Delsarte–Yudin bounds for 36 particles on a circle with the flat-topped repulsion exp(−(r/1.2)⁴)

N = 36 classical particles lie on the unit circle in ℝ², and r is the chord between two. The energy E sums exp(−(r/1.2)⁴) over all 630 pairs, and E₀ is its minimum. Particles may coincide.

Bounds, including those on the energy's second difference in N, are rounded outwards (lower ones down, upper ones up). Gaps and the slack on the trial come from the printed bounds, and shares of the slack are rounded so that they add up.

Write exp(−(r/1.2)⁴) as f(t), with t = x·y = 1 − r²/2. For a pair at the angle θ put P_k(t) = cos kθ. By the addition theorem, each structure factor S_k = 1 + (1/18) Σ_pairs P_k(t) is a sum of squares. For h = Σ c_k P_k,
E = 648 c₀ − 18 h(1) + Σ_pairs (f − h) + 18 Σ_(k≥1) c_k S_k,
so E₀ ≥ 648 c₀ − 18 h(1) if h ≤ f and c₁, c₂, … ≥ 0. Numerically f = 0.374 + 0.546 P₁ + 0.175 P₂ − 0.0347 P₃ − 0.0514 P₄ − 0.0138 P₅ + 0.00303 P₆ + … The negative P₃ term rules out h = f.

Linear programs find h, and interval arithmetic proves h ≤ f. The dual optimum (uncertified) gives a particle w partners at each contact point t, and its first negative S_k shows the least degree worth trying next.
degree | t (w) with w ≥ 0.01 | f(t) | lower bound | next S_k ≤ −0.002 (k ≤ 36) | seconds
1 | −0.029 (35) | 0.13 | 81 | S₂ = −34 | 0.07
2 | −1 (8.3), −0.075 (18.1), 1 (8.6) | 0.0004, 0.108, 1 | 190.432 | S₅ = −5.3 | 0.02
5 | −0.991 (8.9), −0.027 (17.8), 1 (8.3) | 0.0005, 0.131, 1 | 191.037 | S₆ = −2.3 | 0.04
6 | −1 (9), 0 (18), 1 (8) | 0.0004, 0.145, 1 | 191.146676 | – | 0.06

The best of 300 descents puts the particles on 4 sites, to within r = 0.02: 4 sites holding 9. Pairs of sites lie at t = −1 (×2), 0 (×4). Its S_k start 0, 0, 0, 36, 0, 0. Its verified energy gives 191.146676 ≤ E₀ ≤ 191.146677. Random positions average 235.52, so the correlation energy (the amount that the upper bound saves) is 44.37. Relative to the correlation energy, the gap is 248% at degree 1, 1.6% at 2, 0.25% at 5 and under 0.0001% at 6.

A short certificate is exactly
h = 0.322745 + 0.48458 P₁ + 0.17273 P₂ + 0.01519 P₅ + 0.00474 P₆,
with h ≤ f proved on 15 subintervals. It has h(1) = 0.999985 against f(1) = 1, so E₀ ≥ 191.13903. Its slack on the trial is 0.00765. From unrounded values, the S_k supply under 0.1% of that. The table shares out the rest, assigning the trial's pairs to the nearest local minimum of f − h.
t | P₁, P₂, P₅, P₆ | f | h | pairs | share of slack
−1 | −1, 1, −1, 1 | 0.000446 | 0.000445 | 162 | 1.3%
−1×10⁻⁵ | −1×10⁻⁵, −1, −5×10⁻⁵, −1 | 0.145286 | 0.145269 | 324 | 70.4%
1 | 1, 1, 1, 1 | 1.000000 | 0.999985 | 144 | 28.3%

The same h gives E₀ ≥ 0.1613725N² − 0.4999925N for every N.
N | lower | trial's sites × occupancy | upper
34 | 169.546 | 2×9 + 2×8 | 169.858
35 | 180.181 | 3×9 + 1×8 | 180.424
36 | 191.13903 | 4×9 | 191.146677
37 | 202.419 | 1×10 + 3×9 | 202.674
38 | 214.022 | 2×10 + 2×9 | 214.335
With the best bounds for 36, this puts E₀(37) − 2E₀(36) + E₀(35) between 0.30 and 0.81.

Must particles come close? If all pairs have r ≥ r₀, h ≤ f is only needed there, and degree 36 gives E ≥ 191.2389 for r₀ = 0.02. That exceeds the upper bound, so every ground state has a pair with r < 0.02.